Is the CCSD density matrix that of any state? Singlet thioformaldehyde (H₂CS) with C–H at 1.6 Å, (10e, 9o)

The model geometry, chosen for the singlet, is planar C2v, with these bond lengths in Å: C–S 1.61; each C–H 1.10. Angle: H1–C–H2 115°. From there C–H1 and C–H2 are set to 1.6 Å, the pieces moving rigidly. H is the Coulomb Hamiltonian of 10 electrons in the 9 natural orbitals of a ¹A₁ CASSCF/cc-pVDZ solution, with 7 inner orbitals (5 a₁, 1 b₁, 1 b₂) kept full. This finite model is defined by its integrals in double precision, and its lower bounds say nothing about the continuum.

Orbitals (C2v labels; main atomic weights):
1 (b₂): S 3p
2 (a₁): σ(C–S); S 3p 49%, C 2s 36%
3 (a₁): σ(C–H); H 1s 37%, C 2p 35%
4 (b₁): π(C–S); S 3p 60%, C 2p 39%
5 (b₂): σ(C–H); H 1s 59%, C 2p 38%
6 (a₁): σ*(C–H); H 1s 61%, C 2s 23%
7 (b₁): π*(C–S); C 2p 59%, S 3p 40%
8 (b₂): σ*(C–H); C 2p 51%, H 1s 41%
9 (a₁): σ*(C–S); S 3p 40%, C 2p 31%

The determinant Φ with occupations |222220000⟩ lies at −436.3662 hartree. E is H's lowest singlet eigenvalue, in millihartree (mEh) from there, and −E will be called the correlation energy. Which positivity conditions do the CCSD moments break, and does that take the CCSD energy below E?

Energy bounds are rounded outwards (lower ones down, upper ones up), and the Hartree–Fock, MP2, CCSD and CCSD(T) energies towards E. The bounds' gaps, and the percentages that follow, come from the printed numbers.

⟨H⟩ is linear in the one- and two-electron density matrices (the moments), so its minimum under conditions that every state obeys is a lower bound, here certified in interval arithmetic. The minimizing moments are called the optimum. With annihilators a, occupations n = a†a and their total N, ⟨B†B⟩ ≥ 0 for any linear combination B of monomials aa (D), a†a† (Q) or a†a (G). For aaa (T1) or a†aa (T2), the three-electron terms cancel in ⟨B†B + BB†⟩ ≥ 0. The moments are spin-invariant, and obey the sum rules ⟨X(N − 10)⟩ = ⟨XS_z⟩ = 0 for X = 1 or a†a.

Full CI (1,408 ¹A₁ functions) gives a state Ψ with the leading weights |222220000⟩ 0.858, |221211010⟩ 0.028, |222020200⟩ 0.026, |222202000⟩ 0.021, |220222000⟩ 0.0096, |222200020⟩ 0.0091. Ψ proves E ≤ −152.461 and is numerically exact, so a lower bound's gap to that is its own slack. MP2, CCSD (iterated from the CISD amplitudes) and CCSD(T) are floating-point values for the same H, on the restricted Hartree–Fock solution that Φ relaxes to. Its HOMO–LUMO gap is 0.46 hartree. In mEh from Φ, it lies at −1.415, MP2 at −118.758, CCSD at −147.955 and CCSD(T) at −151.153.

The CCSD moments are symmetrized matrix elements between its left (Λ) and right states. They obey the sum rules and give its energy, but since the two states differ, squares need not be positive. Like the optima, they are uncertified. In this selection, n with no arrow counts both spins, and S is an orbital's spin.
rounded mean of | Ψ | CCSD | DQG+T1+T2 | DQG
n₁ | 1.986 | 1.990 | 1.984 | 1.966
n₂ | 1.972 | 1.974 | 1.971 | 1.959
n₃ | 1.930 | 1.935 | 1.929 | 1.919
n₄ | 1.913 | 1.920 | 1.910 | 1.894
n₅ | 1.897 | 1.906 | 1.894 | 1.882
n₆ | 0.111 | 0.102 | 0.114 | 0.129
n₇ | 0.090 | 0.082 | 0.094 | 0.130
n₈ | 0.072 | 0.065 | 0.074 | 0.082
n₉ | 0.028 | 0.026 | 0.030 | 0.040
a†₇↑a†₇↓a₄↓a₄↑ | −0.165 | −0.163 | −0.166 | −0.174
a†₆↑a†₆↓a₅↓a₅↑ | −0.144 | −0.138 | −0.145 | −0.170
a†₆↑a†₆↓a₃↓a₃↑ | −0.100 | −0.099 | −0.101 | −0.106
S₆·S₈ | −0.022 | −0.021 | −0.022 | −0.020
S₃·S₅ | −0.022 | −0.021 | −0.022 | −0.020

An eigenvalue is the least value of a condition's mean square over B with coefficients of norm 1. For the CCSD moments:
condition | eigenvalue | its operator B
D | −0.00021 | 0.74 a₈↓a₈↑ − 0.63 a₇↓a₇↑ + 0.20 a₉↓a₉↑ − 0.10 a₄↓a₄↑ + …
Q | −0.00034 | 0.78 a†₄↑a†₄↓ − 0.58 a†₃↑a†₃↓ + 0.12 a†₇↑a†₇↓ − 0.12 a†₂↑a†₃↓ + 0.12 a†₂↓a†₃↑ + …
G | −0.00041 | 0.75 a†₄↑a₇↓ + 0.45 a†₃↑a₆↓ − 0.42 a†₅↑a₈↓ + 0.15 a†₂↑a₆↓ − 0.10 a†₇↑a₄↓ + …
T1 | −0.00004 | 0.66 a₉↑a₇↓a₁↑ − 0.44 a₉↓a₇↑a₁↑ − 0.31 a₈↑a₇↓a₂↑ − 0.22 a₉↑a₇↑a₁↓ + 0.21 a₈↓a₇↑a₂↑ + …
T2 | −0.00040 | 0.54 n₇↑a₄↑ + 0.36 n₇↓a₄↑ − 0.23 n₄↓a₄↑ − 0.23 a†₄↓a₇↓a₇↑ + 0.22 n₉↑a₄↑ + …

CCSD violates D, for example on orbitals 1 [S 3p], 4 [π(C–S)], 7 [π*(C–S)] and 8 [σ*(C–H)]. Take B₁ = a₄↑a₁↑ and B₂ = a₈↑a₇↑.
rounded mean of | Ψ | CCSD
B₁†B₁ = n₁↑n₄↑ | 0.95113 | 0.95578
B₂†B₂ = n₇↑n₈↑ | 0.00302 | 0.00069
B₁†B₂ = a†₁↑a†₄↑a₈↑a₇↑ | 0.03197 | 0.02657
In the last column the cross term's size exceeds the Cauchy–Schwarz limit √(0.95578×0.00069) = 0.02568. For B = B₁ − 32B₂, ⟨B†B⟩ = 0.95578 + 1024×0.00069 − 64×0.02657 = −0.03814, against 1.99753 in Ψ.

CCSD violates Q, for example on orbitals 2 [σ(C–S)], 4 [π(C–S)] and 7 [π*(C–S)]. Take B₁ = a†₇↑a†₇↓, B₂ = a†₄↑a†₄↓ and B₃ = a†₂↑a†₂↓.
rounded mean of | Ψ | CCSD
B₁†B₁ = (1−n₇↑)(1−n₇↓) = 1 − n₇↑ − n₇↓ + n₇↑n₇↓ | 0.94179 | 0.94683
B₂†B₂ = (1−n₄↑)(1−n₄↓) = 1 − n₄↑ − n₄↓ + n₄↑n₄↓ | 0.03048 | 0.02808
B₃†B₃ = (1−n₂↑)(1−n₂↓) = 1 − n₂↑ − n₂↓ + n₂↑n₂↓ | 0.00522 | 0.00481
B₁†B₂ = a₇↓a₇↑a†₄↑a†₄↓ = a†₄↑a†₄↓a₇↓a₇↑ | −0.16511 | −0.16262
B₁†B₃ = a₇↓a₇↑a†₂↑a†₂↓ = a†₂↑a†₂↓a₇↓a₇↑ | −0.02926 | −0.02894
B₂†B₃ = a₄↓a₄↑a†₂↑a†₂↓ = a†₂↑a†₂↓a₄↓a₄↑ | 0.00617 | 0.00618
For B = B₁ + 6B₂ − 2B₃, the last column gives ⟨B†B⟩ = 0.94683 + 36×0.02808 + 4×0.00481 − 12×0.16262 + 4×0.02894 − 24×0.00618 = −0.00705, against 0.04759 in Ψ.

CCSD violates G, for example on orbitals 4 [π(C–S)], 5 [σ(C–H)], 7 [π*(C–S)] and 8 [σ*(C–H)]. Take B₁ = a†₈↑a₄↓ and B₂ = a†₅↑a₇↓.
rounded mean of | Ψ | CCSD
B₁†B₁ = n₄↓(1−n₈↑) = n₄↓ − n₄↓n₈↑ | 0.92466 | 0.92936
B₂†B₂ = (1−n₅↑)n₇↓ = n₇↓ − n₅↑n₇↓ | 0.00267 | 0.00049
B₁†B₂ = a†₄↓a₈↑a†₅↑a₇↓ = −a†₄↓a†₅↑a₈↑a₇↓ | 0.02198 | 0.02290
In the last column the cross term's size exceeds the Cauchy–Schwarz limit √(0.92936×0.00049) = 0.02134. For B = B₁ − 33B₂, ⟨B†B⟩ = 0.92936 + 1089×0.00049 − 66×0.02290 = −0.04843, against 2.38161 in Ψ.

The lower bounds L are:
conditions | L | gap over −E | seconds
DQ | −1093.774 | 617% | 0.2
DQG | −180.917 | 19% | 0.3
DQG+T1 | −163.575 | 7.3% | 0.7
DQG+T1+T2 | −153.921 | 0.96% | 6.6
Each comes with an identity ⟨H⟩ − L = a sum of squares, which holds for any moments that obey the sum rules. Split by condition, the certificates found give, in mEh:
certificate | moments | D | Q | G | T1 | T2 | rounding | ⟨H⟩ − L
DQ | Ψ | 157.943 | 783.369 | – | – | – | 0.001 | 941.313
DQ | CCSD | 158.474 | 787.345 | – | – | – | 0.000 | 945.819
DQG | Ψ | 2.324 | 7.718 | 18.414 | – | – | 0.000 | 28.456
DQG | CCSD | 2.075 | 7.593 | 23.295 | – | – | −0.001 | 32.962
DQG+T1 | Ψ | 0.380 | 0.847 | 3.923 | 5.963 | – | 0.001 | 11.114
DQG+T1 | CCSD | 0.371 | 0.857 | 7.965 | 6.427 | – | 0.000 | 15.620
DQG+T1+T2 | Ψ | 0.027 | 0.079 | 0.300 | 0.022 | 1.032 | 0.000 | 1.460
DQG+T1+T2 | CCSD | 0.044 | 0.159 | 1.677 | 0.040 | 4.046 | 0.000 | 5.966

CCSD is at least 4.506 mEh above E (about 3.0% of −E), although no state has its moments. CCSD(T) is at least 1.308 mEh above E (about 0.86% of −E). MP2 is at least 33.703 mEh above E (about 22% of −E).